Free energy of a spin-5/2 Heisenberg cluster on a ring of 4

Quantum spins a, b, c, d of size 5/2 have H = ΣJ S·S′ = a·b + c·d − (a·d + b·c). With ħ and Boltzmann's constant 1, bound F = −T ln Z at T = 5.

Bounds are rounded outwards (lower ones down, upper ones up), and the gaps between them come from the printed numbers.

There are 6⁴ = 1296 states. With X = S(S + 1) = 35/4, the means mₙ of Hⁿ over them are m₁ = 0, m₂ = ΣJ²XX′/3 = (2×(35/4)² + 2×(35/4)²)/3 = 1225/12 and, with no triangles, m₃ = −ΣJ³XX′/6 = −(2×(35/4)² − 2×(35/4)²)/6 = 0. Exact integer traces give the next ones as 583835/18, 0, 538551335/36, 0.

Adding angular momenta, a·b ≥ −35/4, −a·d ≥ −25/4, −b·c ≥ −25/4 and c·d ≥ −35/4, so H ≥ −30. Likewise a·b ≤ 25/4, −a·d ≤ 35/4, −b·c ≤ 35/4 and c·d ≤ 25/4, so H ≤ 30.

Z/1296 is the mean over the spectrum of φ(x) = exp(−(1/5)x), whose derivatives alternate in sign. A Gauss, Radau or Lobatto rule replaces the spectrum by a few weighted nodes with the same first K moments. It fixes none, one or both of those two ends as nodes, and the others are the roots of an orthogonal polynomial. By Hermite's remainder it overestimates Z if it has a node at −30, and otherwise underestimates it.
K = 2: Radau gives (49/481) φ(−30) + (432/481) φ(245/72) ≈ 41.10 + 0.45, so F ≥ −54.470.
   Radau gives (432/481) φ(−245/72) + (49/481) φ(30) ≈ 1.7738 + 0.0003, so F ≤ −38.701.
K = 3: Lobatto gives (49/864) φ(−30) + (383/432) φ(0) + (49/864) φ(30) ≈ 22.880 + 0.887 + 0.0001, so F ≥ −51.677.
   Gauss, from the roots of 12x² − 1225, gives 0.5000 φ(−35√3/6) + 0.5000 φ(35√3/6) ≈ 3.7719 + 0.0663, so F ≤ −42.560.
K = 4: Radau, from the roots of 28725x² − 232902x − 2139830, gives 0.025815 φ(−30) + 0.6536 φ(−5.482) + 0.3206 φ(13.59) ≈ 10.415 + 1.956 + 0.021, so F ≥ −48.421.
   Radau, from the roots of 28725x² + 232902x − 2139830, gives 0.320618 φ(−13.5896) + 0.65357 φ(5.4816) + 0.025815 φ(30) ≈ 4.8570 + 0.2184 + 0.0001, so F ≤ −43.957.
K = 5: Lobatto, from the roots of 5745x² − 427966, gives 0.016711 φ(−30) + 0.4833 φ(−8.631) + 0.4833 φ(7√50176830/5745) + 0.01671 φ(30) ≈ 6.742 + 2.716 + 0.086 + 4×10⁻⁵, so F ≥ −47.115.
   Gauss, from the roots of 15x³ − 4766x, gives 0.160643 φ(−√71490/15) + 0.6787 φ(0) + 0.16064 φ(√71490/15) ≈ 5.6771 + 0.6787 + 0.0045, so F ≤ −45.085.
K = 6: Radau, from the roots of x³ − 9.6569x² − 239.44x + 719.37, gives 0.009588 φ(−30) + 0.27295 φ(−13.006) + 0.6098 φ(2.782) + 0.1077 φ(19.88) ≈ 3.868 + 3.679 + 0.350 + 0.002, so F ≥ −46.169.
   Radau, from the roots of x³ + 9.656851x² − 239.4357x − 719.3740, gives 0.107695 φ(−19.8805) + 0.609770 φ(−2.78221) + 0.272947 φ(13.0058) + 0.00958768 φ(30) ≈ 5.741 + 1.064 + 0.020 + 2×10⁻⁵, so F ≤ −45.438.

Twenty traces took 0.6 s. Gaps are relative to −T ln 1296 − F, which is 9.89 at the last row's midpoint, and some odd K are skipped.
K | F ≥ | F ≤ | gap
6 | −46.169 | −45.438 | 7.4%
7 | −45.897 | −45.640 | 2.6%
8 | −45.772 | −45.696 | 0.77%
9 | −45.743 | −45.720 | 0.23%
10 | −45.7308 | −45.7256 | 0.053%
12 | −45.72792 | −45.72767 | 0.0025%
14 | −45.7277825 | −45.7277740 | 8.6×10⁻⁵%
For the lower bound at K = 6, the floor −28.03 from a certified diagonalization gives −46.038.

The susceptibility has χT = tr M²e^(−H/T)/Z, with M = ΣSᶻ. The same rules bound that trace, on the spectrum weighted by M², and it is divided by the opposite bound on Z. The mean of M² over all states is ΣX/3 = 35/3, that of M²H is (2/9)ΣJXX′ = 0, and higher powers of H give 82075/108, 0, 19015675/108, 0. With K = 12:
T | F ≥ | F ≤ | χT ≥ | χT ≤
20 | −145.898 | −145.897 | 11.144 | 11.145
10 | −76.790 | −76.789 | 9.766 | 9.767
5 | −45.728 | −45.727 | 6.429 | 6.431
5/2 | −34.09 | −34.04 | 3.08 | 3.22
5/4 | −30.70 | −29.84 | 0.68 | 3.96